Gap of an XYZ ferromagnet at its factorizing field on the honeycomb bilayer

Spins ½ sit on the honeycomb bilayer (each site has 3 in-plane bonds and 1 interlayer bond). H sums a term h over the bonds: P + 2Q on in-plane bonds and 2P + 2Q on interlayer bonds, where P projects on 3|↑↑⟩ − 5|↓↓⟩ and Q on the singlet. Bound the least nonzero level Δ in the limit of large tori.

All bounds are rounded outwards (lower ones down, upper ones up). The percentage width comes from the printed bounds.

In Pauli matrices, h = 3/4 − (49/68)XX′ − (19/68)YY′ − (1/4)ZZ′ − (2/17)(Z + Z′) on in-plane bonds and h = 1 − (16/17)XX′ − (1/17)YY′ − (4/17)(Z + Z′) on interlayer bonds. The two uniform products of |↑⟩ ± (√15/5)|↓⟩ have zero energy, and overlap by 1/4 per site.

Upper bounds. Call one ground state's spin 0 and the orthogonal spin 1. Then h on in-plane bonds gives 01 the energy 49/34 and 11 the energy 2/17, with amplitude −19/34 for 01 ↔ 10 and −√15/17 for 01 ↔ 11; h on interlayer bonds gives 01 the energy 32/17 and 11 the energy 4/17, with amplitude −2/17 for 01 ↔ 10 and −2√15/17 for 01 ↔ 11. Waves of a few flips become orthogonal to both ground states on large tori. One flip spread evenly over all sites costs 3 × 15/17 + 1 × 30/17 = 75/17. The normalized uniform waves of one flip, two on in-plane bonds and two on interlayer bonds have the matrix [[75/17,−3√10/17,−2√30/17], [−3√10/17,164/17,0], [−2√30/17,0,151/17]], whose lowest level gives Δ ≤ 4.27. Bloch waves of all configurations within 1, 2 moves of one flip (12, 54 per cell, 0.05 s) give 4.27, 4.25, and 95.9% of the best one's weight is on single flips. Allowing up to 4 moves gains nothing in the first 3 digits.

Lower bounds come from H² ≥ γH. In H², products of disjoint bonds are ≥ 0, and adjacent ones obey {h,h′} ≥ −c(h + h′), with c set by the worse parity sector of three spins:
in-plane then in-plane, on ↓↑↑, ↑↓↑, ↑↑↓, ↓↓↓: h + h′ = [[43,−34,0,−15], [−34,68,−34,0], [0,−34,43,−15], [−15,0,−15,50]]/34, {h,h′} = [[612,−1462,1381,−885], [−1462,2312,−1462,1020], [1381,−1462,612,−885], [−885,1020,−885,1250]]/1156, c = 0.5260 ≤ 0.526
in-plane then interlayer, on ↓↑↑, ↑↓↑, ↑↑↓, ↓↓↓: h + h′ = [[52,−34,0,−30], [−34,68,−34,0], [0,−34,43,−15], [−30,0,−15,75]]/34, {h,h′} = [[612,−884,803,−885], [−884,1156,−731,765], [803,−731,306,−630], [−885,765,−630,1250]]/578, c = 0.4732 ≤ 0.474
Also h ≤ h² ≤ 2h on in-plane bonds and h² = 2h on interlayer bonds. So the weakest bonds, the in-plane ones, are left with γ = 1 − 4 × 0.526 − 2 × 0.474 ≈ −2.1, which proves nothing.

Knabe's argument squares the star of bonds at each site, which counts each adjacent pair once and each h² twice. The star of 4 has gap ≥ 1.163. Then each bond is left with γ = 1.163 + 1.163 − 2, and Δ ≥ 0.326.
The squares of bonds have gap ≥ 1.952 (a root of 289x⁴ − 4913x³ + 29222x² − 72068x + 61680). Square each instead, correct the count of h², and pay c for the adjacent pairs left over. Then the weakest bonds, the in-plane ones, are left with γ = 1 × 1.952 − 4 × 0.526 ≈ −0.15, which proves nothing.

A semidefinite program instead splits H² − γH, sharing out its nearby products and each P and Q among clusters so that every cluster's operator is ≥ 0:
clusters added | shapes so far | unknown weights | Δ ≥ | seconds
three connected sites | 2 | 6 | fails (≈ −1.1) | 0.02
a site with its neighbours and all their mutual bonds | 3 | 12 | 0.930 | 0.05
loops of 4 and 6 sites | 5 | 24 | 2.38 | 0.1
all connected sets of 4 | 11 | 60 | 2.40 | 0.2
all connected sets of 5 | 25 | 236 | 2.82 | 0.6
two loops with a common bond, up to 7 sites | 26 | 250 | 2.99 | 0.7
Without the products of disjoint bonds, the last row would give 0.945.

So 2.99 ≤ Δ ≤ 4.25, a width of 30% of the upper bound.